Local energies of the spin-½ Ising asymmetric sawtooth chain with a field along x

Each cell n ∈ ℤ has spins aₙ and bₙ of length ½ (ħ = 1), and

H = Σₙ [aᶻₙbᶻₙ − bᶻₙaᶻₙ₊₁ − 0.5 (aᶻₙaᶻₙ₊₁ + aˣₙ + bˣₙ)].

Bound the ground-state energy per cell, e, by Barta's inequality with Jastrow functions.

Bounds are rounded outwards (lower ones down, upper ones and ⟨H⟩ up), but a fraction's decimal after ≈ is rounded to the nearest. Gaps come from the printed bounds.

No off-diagonal element in the z basis is positive. The ground state is then nonnegative, so for any ψ > 0, e is an average of the local energy Hψ/ψ per cell over configurations, and at least its minimum. A pattern lists the sites in the order a₁, b₁, a₂, … and repeats.

For ψ = 1 the local energy is −0.625 on ↑↑, −0.375 on ↑↑↓↑, 0.125 on ↑↑↓↓, −0.875 on ↑↓↓↑ and −19/24 on ↑↑↑↓↓↑, and a search of all patterns finds nothing lower than −0.875.

For ψ = Πₙ u^(2 aᶻₙbᶻₙ) v^(2 bᶻₙaᶻₙ₊₁), lowering aᶻₙ multiplies ψ by u^(−2bᶻₙ) v^(−2bᶻₙ₋₁); lowering bᶻₙ, by u^(−2aᶻₙ) v^(−2aᶻₙ₊₁) (with the values before the move).

pattern | local energy | at u = 3/4, v = 4/3
↑↑ | −0.125 − 0.5u⁻¹v⁻¹ | −0.6250
↑↓ | −0.125 − 0.5uv | −0.6250
↑↑↑↓ | −0.125 − 0.125(u⁻¹v⁻¹ + u⁻¹v + uv⁻¹ + uv) | −0.6675
↑↑↓↑ | 0.125 − 0.125(u⁻¹v⁻¹ + u⁻¹v + uv⁻¹ + uv) | −0.4175
↑↓↓↑ | −0.375 − 0.5uv⁻¹ | −0.6563
↑↑↑↑↑↓ | −0.125 − 0.25u⁻¹v⁻¹ − (1/12)(u⁻¹v + uv⁻¹ + uv) | −0.6534

Each piece of the local energy depends on at most three consecutive spins, so a configuration is a path through overlapping words, and the lowest is a cycle. The table shows a few, including the lowest from a search of them all, the pattern ↑↑↑↓, so e ≥ −769/1152 ≈ −0.6675.

For ψ = Πₙ u^(2 aᶻₙbᶻₙ) v^(2 aᶻₙaᶻₙ₊₁) w^(2 bᶻₙaᶻₙ₊₁) t^(2 bᶻₙbᶻₙ₊₁), lowering aᶻₙ multiplies ψ by u^(−2bᶻₙ) v^(−2aᶻₙ₋₁ − 2aᶻₙ₊₁) w^(−2bᶻₙ₋₁); lowering bᶻₙ, by u^(−2aᶻₙ) w^(−2aᶻₙ₊₁) t^(−2bᶻₙ₋₁ − 2bᶻₙ₊₁).

pattern | local energy | at u = 2/3, v = 9/8, w = 3/2, t = 15/16
↑↑ | −0.125 − 0.25(u⁻¹v⁻²w⁻¹ + u⁻¹w⁻¹t⁻²) | −0.6070
↑↓ | −0.125 − 0.25(uv⁻²w + uwt⁻²) | −0.6070
↑↑↑↓ | −0.125 − 0.125(u⁻¹v⁻²w + u⁻¹w⁻¹t² + uv⁻²w⁻¹ + uwt²) | −0.6108
↑↑↓↑ | 0.125 − 0.125(u⁻¹wt⁻² + u⁻¹v²w⁻¹ + uw⁻¹t⁻² + uv²w) | −0.5746
↑↑↓↓ | 0.625 − 0.25(u⁻¹wt² + u⁻¹v²w) | −0.5813
↑↓↓↑ | −0.375 − 0.25(uw⁻¹t² + uv²w⁻¹) | −0.6133
↑↑↑↓↓↑ | −7/24 − (1/6)(u⁻¹w⁻¹ + uw⁻¹) − (1/12)(uw⁻¹t² + uv²w⁻¹) | −0.6118
↑↓↑↓↓↑ | −7/24 − (1/6)(uw⁻¹ + uw) − (1/12)(uw⁻¹t² + uv²w⁻¹) | −0.6118

With words of five spins, the search finds no cycle below the pattern ↑↓↓↑, so e ≥ −157/256 ≈ −0.6133.

A matrix-product state of bond dimension 8 gives e ≤ −0.604945. Each row below optimizes one factor for every product of z components of its type and of even degree. Distances count places in the order above. The factors printed above were simplified, so a row of the same type can do better. A gap is the distance to −0.604945 as a fraction of |e| ≈ 0.604945.

products | factors | e ≥ | gap | some lowest patterns | ⟨H⟩ in ψ | time
pairs, distance ≤ 1 | 2 | −0.664 | 9.8% | ↑↑↑↓, ↑↓↓↑, ↓↑↓↓ | −0.589 | 0.01 s
pairs, distance ≤ 2 | 4 | −0.6115 | 1.1% | ↑↑↑↓, ↑↑↓↓, ↑↓↓↑ | −0.60474 | 0.01 s
pairs, distance ≤ 3 | 6 | −0.6087 | 0.62% | ↑↑, ↑↓, ↓↑ | −0.60487 | 0.01 s
pairs, distance ≤ 4 | 8 | −0.6070 | 0.34% | ↑↑↓↓, ↑↓↓↑, ↑↑↑↑↓↓↑↓ | −0.60493 | 0.05 s
pairs, distance ≤ 5 | 10 | −0.6069 | 0.32% | ↑↑↓↓, ↑↓↓↑, ↑↑↑↑↓↓↑↓ | −0.60493 | 0.07 s
pairs, distance ≤ 6 | 12 | −0.6068 | 0.31% | ↑↑, ↑↓, ↑↑↓↓ | not computed | 0.3 s
degree ≤ 4, distance ≤ 3 | 8 | −0.6065 | 0.26% | ↑↑, ↑↓, ↑↓↓↑ | −0.60493 | 0.04 s
degree ≤ 4, distance ≤ 4 | 16 | −0.60552 | 0.095% | ↑↓↓↑, ↓↑↓↓, ↑↑↑↑↑↓↑↓ | −0.60494 | 0.1 s

So local energies and that state give −0.60552 ≤ e ≤ −0.604945. The lower bound comes from the optimized factors of the row “degree ≤ 4, distance ≤ 4”, by a separate certificate that is not printed. For comparison, locally translation-invariant density matrices on seven spins give e ≥ −0.604972 (0.3 s), a gap of 0.000027, which is 21 times narrower than the 0.000575 of local energies. Altogether, with those density matrices, −0.604972 ≤ e ≤ −0.604945.